18 strictly correlated electrons in a power-law cloud

In continuous three-dimensional space, 18 electrons have a density ρ ∝ (1 + r²/4)⁻⁵. Pairs at distance d repel with w = 1/d. V is the least mean repulsion of any plan, a joint distribution of the 18 positions with density ρ.

Bounds on V are rounded outwards (lower ones down, upper ones up), and percentages come from the printed numbers unless stated otherwise. Each ⟨1/r⟩_k is rounded up.

A simple plan puts electron k in the k-th concentric shell of unit charge, in a random direction. By Newton's theorem it sees the inner ones as central charges, so V ≤ Σ(k − 1)⟨1/r⟩_k ≤ 1·1.90 + 2·1.55 + 3·1.34 + 4·1.20 + 5·1.09 + 6·0.992 + 7·0.916 + 8·0.850 + 9·0.790 + 10·0.735 + 11·0.683 + 12·0.633 + 13·0.583 + 14·0.533 + 15·0.478 + 16·0.415 + 17·0.311 ≤ 102.2.

Upper bounds. The mean number N(r) within r is 1, 2, … at r = 0.457, 0.595, 0.702, 0.796, 0.883, 0.967, 1.05, 1.13, 1.22, 1.31, 1.41, 1.52, 1.65, 1.79, 1.98, 2.23, 2.66. Cut ρ into 1800 thin shells of equal weight, deal them into 100 equally likely configurations, optimize each one's angles and rotate it at random. Placing electrons at N(r) = t, 1 + t, 2 + t, … for 0 < t < 1 gives V ≤ 90.069, the zigzag t, 2 − t, 2 + t, 4 − t, 4 + t, … gives 89.980, and annealing the deal gives 89.952 (10 s).

Lower bounds. Suppose w ≥ g = u(r) + u(r′) + Σ_{l≤L} K_l(r, r′) P_l(cos θ) at all radii and mutual angles θ, where each kernel K_l is positive semidefinite. Summed over all pairs and self-pairs, its term is a sum of squared multipole moments, which average at least those of ρ (zero for l > 0). So V ≥ 17∫ρu + ½∬ρρK₀ − ½Σ∫ρK_l(r, r). A semidefinite program finds g in 20 radial splines, and interval arithmetic checks it everywhere, lowering it slightly where needed. Gaps to the best plan are relative to its repulsion:
L | unknowns | V ≥ | gap | time | g at r = r′ = 1.2
0 | 210 | 64.804 | 28% | 4 s | 0.417
1 | 420 | 84.220 | 6.4% | 8 s | 0.588 + 0.257 cos θ
2 | 630 | 88.093 | 2.1% | 10 s | 0.642 + 0.341 cos θ + 0.116 P₂
3 | 840 | 89.602 | 0.39% | 14 s | 0.678 + 0.410 cos θ + 0.194 P₂ + 0.071 P₃
4 | 1050 | 89.859 | 0.10% | 17 s | 0.694 + 0.441 cos θ + 0.238 P₂ + 0.102 P₃ + 0.028 P₄
6 | 1470 | 89.860 | 0.10% | 30 s | 0.695 + 0.443 cos θ + 0.241 P₂ + 0.106 P₃ + 0.031 P₄ + 0.002 P₅
Terms of g under 0.0005 in size are left out.

So 89.860 ≤ V ≤ 89.952. What follows is uncertified. In the best plan, multipole fluctuations account for 9% of the unrounded gap (l = 1), 13% (l = 2), 9% (l = 3) and 3% (l = 4). The rest is any other l, w − g on the plan's pairs, and discretization.

The bound's derivative approximates the Kantorovich potential v = δV/δρ; a trap −v would balance the repulsion. The last three columns are averages over the best plan, for an electron at r and for the count within r:
r | N(r) | ρ | v − v(3.7) | r² × outward force | distance to nearest neighbour | count's variance
0.26 | 0.20 | 2.7 | 10.7 | 0.17 | 0.82 | 0.2
0.38 | 0.60 | 2.4 | 10.4 | 0.49 | 0.83 | 0.2
0.65 | 2.49 | 1.8 | 9.23 | 2.04 | 0.84 | 0.4
0.83 | 4.39 | 1.3 | 8.33 | 3.57 | 0.87 | 0.3
0.98 | 6.16 | 0.99 | 7.56 | 4.96 | 0.93 | 0.3
1.1 | 7.59 | 0.78 | 6.94 | 6.11 | 0.97 | 0.4
1.3 | 9.85 | 0.50 | 5.96 | 7.92 | 1.1 | 0.7
1.5 | 11.81 | 0.31 | 5.07 | 9.48 | 1.1 | 0.6
1.7 | 13.39 | 0.19 | 4.27 | 10.78 | 1.3 | 0.5
2.1 | 15.54 | 0.071 | 2.95 | 12.76 | 1.5 | 0.6
3 | 17.41 | 0.0080 | 0.970 | 14.99 | 2.1 | 0.2
3.7 | 17.79 | 0.0017 | 0 | 15.79 | 2.7 | 0.2

How closely the rounded series for g follow w at r = r′ = 1.2:
θ | w | L = 1 | L = 2 | L = 4 | L = 6
15° | 3.192 | 0.836 | 1.076 | 1.435 | 1.447
30° | 1.610 | 0.811 | 1.010 | 1.258 | 1.264
45° | 1.089 | 0.770 | 0.912 | 1.036 | 1.036
60° | 0.833 | 0.717 | 0.798 | 0.832 | 0.831
75° | 0.684 | 0.655 | 0.684 | 0.682 | 0.682
90° | 0.589 | 0.588 | 0.584 | 0.586 | 0.586
105° | 0.525 | 0.521 | 0.507 | 0.524 | 0.524
120° | 0.481 | 0.460 | 0.457 | 0.480 | 0.481
150° | 0.431 | 0.365 | 0.419 | 0.428 | 0.429
180° | 0.417 | 0.331 | 0.417 | 0.417 | 0.416

Each program's dual is a relaxed pair distribution. In any plan 18 + 2⟨Σ_{i<j} P_l(cos θ)⟩ is a mean square, but these distributions need to keep it nonnegative only for l ≤ L:
l | L = 1 | L = 2 | L = 4 | L = 6 | plan
1 | 0.05 | 0.1 | 0.3 | 0.3 | 0.3
2 | −129 | 1.1 | 0.5 | 0.5 | 0.4
3 | 42 | −123 | 2.6 | 2.8 | 2.1
4 | 121 | 123 | 8 | 8 | 8
5 | −10 | 5 | −4 | 1.1 | 2.7
6 | −59 | 94 | 72 | 70 | 70